The ground-state spin of Mn₁₂Cr₅ as a sawtooth chain of 8 triangles

Sites 1, 2, 4, 5, 6, 8, 10, 12, 13, 14, 16, 17 are Mn²⁺ (s = 5/2); sites 3, 7, 9, 11, 15 are Cr³⁺ (s = 3/2). H = Σ J Sᵢ·Sⱼ over 24 bonds (model values, cm⁻¹):
J = 8 on the path 6–7–…–12, 1–3, 2–3, 3–4, 3–5, 5–7, 7–9, 9–11, 11–13, 13–15, 14–15, 15–16, 15–17
J = 3 on 1–2, 4–5, 5–6, 12–13, 13–14, 16–17
Without diagonalizing, which total spin from 1/2 to 75/2 has the least energy E(S)? M is the total Sᶻ.

Bounds are rounded outwards (lower ones down, upper ones up). Differences and the percentage come from the printed bounds.

Lieb–Mattis fails on the loop 1–2–3–1, with its 3 antiferromagnetic bonds. A best collinear state turns 3, 7, 9, 11, 15 down and frustrates 1–2, 4–5, 5–6, 7–9, 9–11, 12–13, 13–14, 16–17, for an energy −628.5 + 2×148.5 = −331.5 and |M| = 45/2. A matrix-product state certifies E(29/2) ≤ −413.56. Any sector with a lower bound above that is out.

Split H − 41M into solvable pieces, whose minima add up to a lower bound. S(A) sums the spins on the sites A, and a ⊗ b → c gives the sizes of two spins and of their sum. M′ is a piece's own M:
  3 S₁·S₂ − 15M′ is least at 5/2 ⊗ 5/2 → 4: 3×1.25 − 15×4 = −56.25; likewise S₁₆·S₁₇
  −S₄·S₅ is least at 5/2 ⊗ 5/2 → 5: −6.25; likewise S₁₃·S₁₄
  −S₅·S₆ is least at 5/2 ⊗ 5/2 → 5: −6.25; likewise S₁₂·S₁₃
  4 S₃·S(1,2,4) − 26M′ is least at 3/2 ⊗ 15/2 → 6: 4×(−12.75) − 26×6 = −207; likewise S₁₅·S(14,16,17)
  4 S₃·S(1,2,5) is least at 3/2 ⊗ 15/2 → 6: 4×(−12.75) = −51; likewise S₁₅·S(13,16,17)
  2 S₇·S(5,6,8) − 12M′ is least at 3/2 ⊗ 15/2 → 6: 2×(−12.75) − 12×6 = −97.5; likewise S₁₁·S(10,12,13)
  2 S₇·S(5,6,9) is least at 3/2 ⊗ 13/2 → 5: 2×(−11.25) = −22.5; likewise S₁₁·S(9,12,13)
  2 S₉·S(8,10) − 11M′ is least at 3/2 ⊗ 5 → 9/2: 2×(−4.5) − 11×(9/2) = −58.5
  2 S(3,4,5)² − 15M′ is least at spin 7/2: 2×15.75 − 15×(7/2) = −21; likewise S(13,14,15)²
  2 S(5,6,7)² − 14M′ is least at spin 5/2: 2×8.75 − 14×(5/2) = −17.5; likewise S(11,12,13)²
  3 S(7,8,9)² − 15M′ is least at spin 3/2: 3×3.75 − 15×(3/2) = −11.25; likewise S(9,10,11)²
Bonds in several pieces get their full J: 2×4 = 8 on 1–3, 3–4, 3–5; 4 − 1 = 3 on 4–5, 5–6; 4 + 2×2 = 8 on 5–7, 6–7; 6 + 2 = 8 on 7–8, 7–9, 8–9 (and bonds equivalent by symmetry). The pieces' fields total 26 + 15 = 41 on 1, 2, 3, 4, 14, 15, 16, 17; 15 + 14 + 12 = 41 on 5, 7, 11, 13; 14 + 12 = 26 on 6, 12; 15 + 12 + 11 = 38 on 8, 10; 2×15 + 11 = 41 on 9. The field missing on single spins costs at most 2×15×(5/2) + 2×3×(5/2) = 90. Subtract the squares' s(s+1) terms, 267.5. The sum is −2×56.25 − 2×6.25 − 2×6.25 − 2×207 − 2×51 − 2×97.5 − 2×22.5 − 58.5 − 2×21 − 2×17.5 − 2×11.25 − 90 − 267.5 = −1409, so at M = S, E(S) ≥ −1409 + 41S. That reaches −413.56 at S ≈ 24.28, and excludes S ≥ 49/2.

A moment bound minimizes ⟨H⟩ requiring only ⟨O†O⟩ ≥ 0 for spin polynomials O of a given degree, and that S² acts as S(S+1) in the moments used. Optimality adds two facts about a sector's lowest state: ⟨[H, Sᵢ·Sⱼ×Sₖ]⟩ = 0, and ⟨[O, [H, O]]⟩ ≥ 0 for O = Σ c Sᵢ·Sⱼ. Certified bounds on E(S) (costs are for S = 29/2), with a dash where one wasn't run:
S | multiplets | degree 1 (57 moments, <0.1 s) ≥ | degree 2 (3091, 14 s) ≥ | + optimality (3091, 18 s) ≥ | trial ≤
1/2 | 3.1×10⁹ | −527.51 | −420.16 | −419.49 | –
3/2 | 6.1×10⁹ | −527.51 | −420.28 | −419.63 | –
5/2 | 8.6×10⁹ | −527.51 | −420.37 | −419.73 | –
7/2 | 1.1×10¹⁰ | −527.51 | −420.43 | −419.81 | –
9/2 | 1.2×10¹⁰ | −527.51 | −420.49 | −419.88 | –
11/2 | 1.3×10¹⁰ | −527.51 | −420.54 | −419.93 | –
13/2 | 1.3×10¹⁰ | −527.51 | −420.59 | −419.98 | –
15/2 | 1.2×10¹⁰ | −527.51 | −420.62 | −420.01 | –
17/2 | 1.1×10¹⁰ | −527.51 | −420.65 | −420.04 | −413.01
19/2 | 1.0×10¹⁰ | −527.51 | −420.68 | −420.06 | −413.12
21/2 | 8.7×10⁹ | −527.51 | −420.69 | −420.07 | −413.13
23/2 | 7.2×10⁹ | −527.51 | −420.70 | −420.08 | −413.23
25/2 | 5.8×10⁹ | −527.51 | −420.69 | −420.04 | −413.22
27/2 | 4.5×10⁹ | −527.51 | −420.62 | −419.93 | −413.39
29/2 | 3.4×10⁹ | −527.51 | −420.39 | −419.68 | −413.56
31/2 | 2.5×10⁹ | −527.51 | −419.94 | −419.22 | −413.56
33/2 | 1.8×10⁹ | −527.51 | −419.18 | −418.48 | −413.55
35/2 | 1.2×10⁹ | −527.51 | −417.88 | −417.23 | −412.64
37/2 | 7.9×10⁸ | −527.51 | −415.89 | −415.29 | −411.71
39/2 | 5.1×10⁸ | −527.51 | −413.15 | – | –
41/2 | 3.1×10⁸ | −527.51 | −409.65 | – | –
43/2 | 1.8×10⁸ | −527.51 | −405.25 | – | –
45/2 | 1.0×10⁸ | −527.49 | −399.51 | – | –
47/2 | 5.6×10⁷ | −526.97 | −387.46 | – | –
The spins not listed are already excluded.

Degree 1 removes none; degree 2 removes S = 39/2 to 47/2; optimality removes none. E(29/2) is enclosed to 6.12 cm⁻¹ (1.5% of 413.56). The bounds don't decide among S = 1/2 to 37/2. The trial energy for S = 31/2 is level with that for 29/2 to within rounding, and E(31/2) is enclosed to 5.66. The collinear 45/2 is ruled out.

Uncertified mean ⟨Sᶻᵢ⟩ at M = S = 29/2 in the last relaxation (trial state in brackets): 1.49 (1.40) on {1,2,16,17}, −1.07 (−1.21) on {3,15}, 1.84 (1.98) on {4,14}, 1.05 (1.28) on {5,13}, 1.92 (1.88) on {6,12}, −1.05 (−1.12) on {7,11}, 2.01 (2.08) on {8,10}, −0.83 (−0.88) on {9}. Over all sites they add up to M, apart from rounding.